Sum-rule bounds on the π polarizability of cyclopropenone

Cyclopropenone, C₃H₂O, is the planar ring C(O)–CH–CH, numbered 1 to 3 in that order, with O4 on C1. The ring atoms lie on a circle in the yz plane, with z pointing from its centre to C1 and numbers increasing from +z towards +y, and outside bonds are radial. Its bonds, and their symmetric copies, are C1–C2 = 1.44, C2–C3 = 1.35, C1–O4 = 1.20 and C–H = 1.09 Å. Ĥ is the Coulomb Hamiltonian of 4 π electrons (24 more are frozen) in 4 orbitals: π₁² π₂² of Hartree–Fock (RHF) in cc-pVDZ, and the 2 virtual π combinations closest to the STO-3G space. Its rounded integrals define a finite-basis problem, not the continuum one. Energies are in Eh, with totals counted from E(RHF) = −189.548 Eh. The Fock levels are π₁ −0.575 (38% on C1), π₂ −0.414 (42% on O4), π₃ 0.231 (50% each on C2 and C3) and π₄ 0.307 (62% on C1). Percentages are uncertified weights of orbitals on atoms and, below, of vectors in excitations i → a of the RHF determinant (only the largest are listed).

ψ is the lowest of 12 ¹A₁ states (in C₂v). An excited state n, at ω above it, has strength s = |⟨n|Z|ψ⟩|², where Z sums the electrons' coordinates. Bound α_zz = 2Σs/ω, and likewise α_yy, in atomic units, from the sums m_k = Σsωᵏ, which are expectation values in ψ, and a sharp floor under ω. Bounds are rounded outwards. Widths are taken from the printed bounds; other table entries, intermediate steps and diagnostics use unrounded values.

Z takes ψ into 11 excited ¹A₁ states, as 92% π₂ → π₄. The lowest (86% π₂ → π₄) has ω ≥ Δ = 0.448. Both ψ and Δ come from an untimed diagonalization, and are then verified. The sums are m₀ = 3.04100, m₁ = 1.40213, m₂ = 0.664606 and m₃ = 0.333474. Putting every ω at Δ gives Unsöld's α_zz ≤ 2m₀/Δ = 6.0820/0.448 ≈ 13.6. The mean is a₁ = m₁/m₀ = 0.46107, so by convexity α_zz ≥ 6.0820/0.46107 ≈ 13.19. With the variance b₁² = m₂/m₀ − a₁² ≈ 0.00596, the worst case is a 2×2 matrix with elements a₁, b₁ and a* that has one level at Δ. That needs a* = 0.448 + 0.00596/(0.46107 − 0.448) ≈ 0.904, so α_zz ≤ 6.0820/(0.46107 − 0.00596/0.9038) ≈ 13.39. From m₃ the true element is a₂ ≈ 1.031, and 6.0820/(0.46107 − 0.00596/1.031) ≈ 13.358 is a lower bound again. In general the sums through m_2k fix k Lanczos steps, and α_zz = 2m₀/(a₁ − b₁²/(a₂ − b₂²/…)). As the derivatives of 1/ω alternate in sign, this is too low when cut off after a_k (Gauss), and too high when closed by the a* that puts a pole at Δ (Radau):
k | a_k | b_k | a* | α_zz ≥ | ≤ | width/middle
1 | 0.4611 | 0.07720 | 0.9038 | 13.19 | 13.39 | 1.5%
2 | 1.031 | 0.2343 | 0.8796 | 13.358 | 13.370 | 0.090%
3 | 1.031 | 0.2338 | 0.8090 | 13.3676 | 13.3684 | 0.0060%

The 3 steps take 0.3 ms. At k = 2, Gauss puts the rounded strengths 2.988 at 0.451 and 0.053 at 1.041, and Radau 2.932 at 0.448, 0.087 at 0.717 and 0.021 at 1.207. The uncertified spectrum's main lines are 2.93 at 0.448 (86% π₂ → π₄), 0.0304 at 0.591 (85% π₁ → π₄) and 0.0549 at 0.796 (63% π₂² → π₃²). Radau's pole at Δ gives 98% of its bound, and the real level 98% of α_zz. The upper side has 11% of the unrounded slack. The oscillator strengths sum to 2m₁ = 2.80, against 4 active electrons.

Y takes ψ into 8 excited ¹B₂ states, as 63% π₂ → π₃ and 35% π₁ → π₃. The lowest (61% π₂ → π₃) has ω ≥ Δ = 0.371. Here m₀ = 1.907, so α_yy ≤ 3.814/0.371 ≈ 10.3, and then:
k | a_k | b_k | a* | α_yy ≥ | ≤ | width/middle
1 | 0.5011 | 0.08909 | 0.4320 | 7.61 | 7.91 | 3.9%
2 | 0.7006 | 0.2716 | 0.6456 | 7.788 | 7.825 | 0.47%
3 | 0.6711 | 0.1386 | 1.124 | 7.8224 | 7.8235 | 0.014%

By each table's last row, the difference α_zz − α_yy lies in [5.5441, 5.5460], and its sign is settled at k = 1. At a frequency ν < 0.448, 2/ω becomes 1/(ω − ν) + 1/(ω + ν). At k = 3, the ν² coefficient of α_zz lies in [65.641, 65.682], and α_zz(ν) in:
ν | k = 1 | k = 2 | k = 3
0.13 | [14.33, 14.60] | [14.562, 14.582] | [14.5782, 14.5799]
0.27 | [20.07, 20.93] | [20.781, 20.879] | [20.856, 20.870]
0.4 | [53.3, 65.4] | [62.4, 65.0] | [64.22, 64.83]